Quantum bond vibrations in a C₁₈H₁₂ skeleton with one five-membered ring, two six-membered rings and one seven-membered ring

In a Su–Schrieffer–Heeger model without Coulomb terms, 18 π electrons in all, each of spin ½, move on 18 carbon atoms, bonded along 1–2–3–4–5–6–7–8–9–10–1, 3–8, 6–15–14–13–12–11–7, 12–18–17–16–13. The one-electron matrix h has −t on each of the 21 bonds, and each t is the coordinate of its own untruncated oscillator, with the potential (t − 1)²/κ and the quantum ω. In units of an unstrained bond's hopping, κ = 0.4 and ω = 0.05. Enclose the ground energy E, counted from the free oscillators' zero-point energy.

Bounds are rounded outwards (lower ones down, upper ones up), and both terms of a bond's energy are rounded so as to lower it. The tables' gaps come from the printed numbers.

At t = 1, det(x + h) = (x − 1)²(x¹⁶ + 2x¹⁵ − 18x¹⁴ − 38x¹³ + 122x¹² + 280x¹¹ − 381x¹⁰ − 1016x⁹ + 505x⁸ + 1902x⁷ − 56x⁶ − 1738x⁵ − 399x⁴ + 642x³ + 212x² − 74x − 25). The occupied Hückel levels are −2.469, −2.209, −1.803, −1.477, −1.365, −1.000, −1.000, −0.663, −0.438, which before rounding give −24.849. A Lewis structure that doubles 1–10, 2–3, 4–5, 6–15, 7–11, 8–9, 12–18, 13–14, 16–17, at t = 1.4, gives E ≤ −9·2.4 = −21.6.

At any geometry the electrons' energy is at least −tr|X|, with X = h − μ, and tr|X| ≤ tr(A + XA⁻¹X)/2 for every matrix A > 0. That is quadratic in the t's, so H lies above a set of softened harmonic oscillators. For μ = 0 and a diagonal A, each atom adds −A/2. A bond gains −ct², with c the mean of 1/A on its two atoms, and its ground energy is −c/(1 − κc) + (ω/2)(√(1 − κc) − 1).
A = 1.9, as in McClelland's bound, gives E ≥ −18·0.95 − 21(0.6667 + 0.0028) = −31.1595. Better, take A = 1.8 on the twelve atoms with two bonds and 2.2 on the six atoms with three bonds:
seven bonds of type 2–2: c = 5/9, 1 − κc = 7/9, energy −0.7143 − 0.003
ten bonds of type 2–3: c = 50/99, 1 − κc = 79/99, energy −0.633 − 0.0027
four bonds of type 3–3: c = 5/11, 1 − κc = 9/11, energy −0.5556 − 0.0024
So E ≥ −(12·1.8 + 6·2.2)/2 − 7·0.7173 − 10·0.6357 − 4·0.558 = −31.0101.

From above, relaxing the bonds to t = 1 + κp, with p the bond order, moves the levels to −3.02, −2.72, −2.24, −1.84, −1.72, −1.26, −1.23, −0.84, −0.57, at an elastic cost of 3.014. From the unrounded levels, that determinant gives E ≤ −27.856, and mixing in states with one phonon and one electron–hole pair gives E ≤ −27.879 (40 ms). The unrounded levels' HOMO–LUMO gap goes from 0.749 to 0.971. The tables give upper minus lower bound relative to the upper bound's gain over Hückel, here 3.030. The choice A = |X|, with μ at the Fermi level, makes the inequality exact at one geometry. At the relaxed one its diagonal is 1.68, 1.62, 1.96, 1.61, 1.63, 1.92, 1.91, 1.93, 1.63, 1.67, 1.53, 1.92, 1.90, 1.60, 1.59, 1.56, 1.65, 1.55. The first two rows are worked above, and each later bound is a separate certificate with a full matrix A.
A | E ≥ | gap
a number | −31.1595 | 108%
by number of bonds | −31.0101 | 103%
|X| with every t ≈ 1.24 | −27.973 | 3.1%
|X| at the relaxed geometry | −27.947 | 2.2%
optimized (20 ms) | −27.947 | 2.2%

At the relaxed geometry the comparison potential touches the true one and is convex, so for classical nuclei that geometry is the global minimum (to 10⁻⁶ in energy). The optimized A leaves frequencies of 0.73 to 0.90 times ω. Against the determinant it loses 0.091, 0.61% of that in the potential's minimum and 99.39% in zero-point energy, while the phonon admixture gains 0.023. Uncertified:
bonds | Hückel p | relaxed t | mean t in the lower bound
1–2, 14–15 | 0.71 | 1.29 | 1.29
1–10 | 0.62 | 1.24 | 1.24
2–3 | 0.57 | 1.23 | 1.23
3–4 | 0.51 | 1.20 | 1.20
3–8 | 0.54 | 1.22 | 1.22
4–5 | 0.76 | 1.31 | 1.31
5–6 | 0.53 | 1.20 | 1.21
6–7 | 0.52 | 1.21 | 1.21
6–15 | 0.54 | 1.21 | 1.21
7–8 | 0.46 | 1.18 | 1.18
7–11, 8–9 | 0.59 | 1.23 | 1.23
9–10 | 0.70 | 1.28 | 1.28
11–12 | 0.61 | 1.25 | 1.25
12–13 | 0.41 | 1.15 | 1.15
12–18 | 0.57 | 1.22 | 1.22
13–14 | 0.55 | 1.22 | 1.22
13–16 | 0.62 | 1.25 | 1.25
16–17 | 0.63 | 1.25 | 1.25
17–18 | 0.68 | 1.28 | 1.27

one change | range of relaxed t | E ≥, relaxed A | E ≥, optimized A | E ≤ | gap
ω = 0.03 | as above | −27.911 | −27.911 | −27.870 | 1.4%
ω = 0.3 | as above | −28.400 | −28.382 | −27.980 | 13%
ω = 0.5 | as above | −28.763 | −28.715 | −28.045 | 21%
ω = 1 | as above | −29.669 | −29.506 | −28.174 | 40%
κ = 0.1 | 1.04 to 1.08 | −25.625 | −25.625 | −25.606 | 2.5%
κ = 0.2 | 1.08 to 1.15 | −26.400 | −26.400 | −26.364 | 2.4%
κ = 0.3 | 1.12 to 1.23 | −27.174 | −27.173 | −27.121 | 2.3%
κ = 1.2 | 1.41 to 1.96 | −34.142 | −34.138 | −33.964 | 1.9%
κ = 1.5 | 1.48 to 2.24 | unstable | −36.479 | −36.270 | 1.8%